Testing six moments of three qubits

X, Y, Z are Pauli matrices. Does any state have these means?
  (a) ⟨X₁X₂⟩ = 0.5, ⟨X₂X₃⟩ = 0.5, ⟨Y₁Y₂⟩ = 0.3, ⟨Y₁Y₃⟩ = −0.5, ⟨Y₂Y₃⟩ = 0.1, ⟨Z₁Z₂⟩ = −0.7
  (b) ⟨X₁X₂⟩ = 0.2, ⟨X₂X₃⟩ = 0, ⟨Y₁Y₂⟩ = 0.2, ⟨Y₁Y₃⟩ = −0.4, ⟨Y₂Y₃⟩ = −0.4, ⟨Z₁Z₂⟩ = −0.2
  (c) ⟨X₁X₂⟩ = 0.3, ⟨X₂X₃⟩ = 0.4, ⟨Y₁Y₂⟩ = −0.1, ⟨Y₁Y₃⟩ = −0.5, ⟨Y₂Y₃⟩ = 0.4, ⟨Z₁Z₂⟩ = −0.1
  (d) ⟨X₁X₂⟩ = −0.9, ⟨X₂X₃⟩ = −0.5, ⟨Y₁Y₂⟩ = −0.1, ⟨Y₁Y₃⟩ = −0.5, ⟨Y₂Y₃⟩ = 0.5, ⟨Z₁Z₂⟩ = 0

(a) For A = x₁·iY₁X₂ + x₂·Z₂ + x₃·iX₁Y₂ + x₄·iY₁X₃ + x₅·iX₂Y₃ with real x, every state has ⟨A†A⟩ = xᵀMx ≥ 0. Here Mᵢⱼ is the real part of ⟨Oᵢ†Oⱼ⟩, for the operators O in A:
  M₁₁ = 1; M₁₂ = −⟨Y₁Y₂⟩; M₁₃ = ⟨Z₁Z₂⟩; M₁₄ = ⟨X₂X₃⟩; M₁₅ = ⟨Y₁Y₃⟩
  M₂₂ = 1; M₂₃ = ⟨X₁X₂⟩; M₂₄ = 0; M₂₅ = −⟨Y₂Y₃⟩
  M₃₃ = 1; M₃₄ = 0; M₃₅ = 0
  M₄₄ = 1; M₄₅ = 0
  M₅₅ = 1
With the given numbers, M = [[1, −0.3, −0.7, 0.5, −0.5], [−0.3, 1, 0.5, 0, −0.1], [−0.7, 0.5, 1, 0, 0], [0.5, 0, 0, 1, 0], [−0.5, −0.1, 0, 0, 1]]. No principal 2 × 2 minor is negative. Completing squares,
  10xᵀMx = (5/2)(x₁ + 2x₄)² + (1/10)(−7x₁ + 5x₂ + 10x₃)² + (1/10)(−5x₁ − x₂ + 10x₅)² + (1/10)x₁² + (37/5)x₂².

No square has a negative coefficient, which proves nothing by itself. But the means are those of |↑↑↑⟩ + 2|↑↓↑⟩ + 2|↓↑↑⟩ + 3|↓↑↓⟩ + |↓↓↑⟩ + |↓↓↓⟩ (with Z = 1 on ↑), of squared norm 20.

(b) With the given numbers, M = [[1, −0.2, −0.2, 0, −0.4], [−0.2, 1, 0.2, 0, 0.4], [−0.2, 0.2, 1, 0, 0], [0, 0, 0, 1, 0], [−0.4, 0.4, 0, 0, 1]]. Completing squares,
  5xᵀMx = 5x₄² + (1/5)(−x₁ + x₂ + 5x₃)² + (1/5)(−2x₁ + 2x₂ + 5x₅)² + 4x₁² + 4x₂².

The means pass, and are those of |↑↑↑⟩ − |↑↑↓⟩ − |↑↓↓⟩ + 2|↓↑↑⟩ − |↓↑↓⟩ + |↓↓↑⟩ + |↓↓↓⟩, of squared norm 10.

(c) With the given numbers, M = [[1, 0.1, −0.1, 0.4, −0.5], [0.1, 1, 0.3, 0, −0.4], [−0.1, 0.3, 1, 0, 0], [0.4, 0, 0, 1, 0], [−0.5, −0.4, 0, 0, 1]]. Completing squares,
  10xᵀMx = (2/5)(2x₁ + 5x₄)² + (1/10)(−x₁ + 3x₂ + 10x₃)² + (1/10)(−5x₁ − 4x₂ + 10x₅)² + (1/580)(58x₁ − 7x₂)² + (4301/580)x₂².

The means pass, and are those of |↑↑↑⟩ − 2|↑↑↓⟩ + |↑↓↑⟩ + |↓↑↑⟩ + 3|↓↑↓⟩ + 2|↓↓↑⟩, of squared norm 20.

(d) With the given numbers, M = [[1, 0.1, 0, −0.5, −0.5], [0.1, 1, −0.9, 0, −0.5], [0, −0.9, 1, 0, 0], [−0.5, 0, 0, 1, 0], [−0.5, −0.5, 0, 0, 1]]. Completing squares,
  10xᵀMx = (5/2)(−x₁ + 2x₄)² + (1/10)(−9x₂ + 10x₃)² + (5/2)(−x₁ − x₂ + 2x₅)² + (1/20)(10x₁ − 3x₂)² − (21/20)x₂².

The squared forms are independent, so a negative coefficient makes xᵀMx negative for some x, and no state has these means. For example, A = 2Z₂ + 2iX₁Y₂ + iX₂Y₃ demands 9 + 8⟨X₁X₂⟩ − 4⟨Y₂Y₃⟩ ≥ 0, but 9 + 8·(−0.9) − 4·0.5 = −0.2.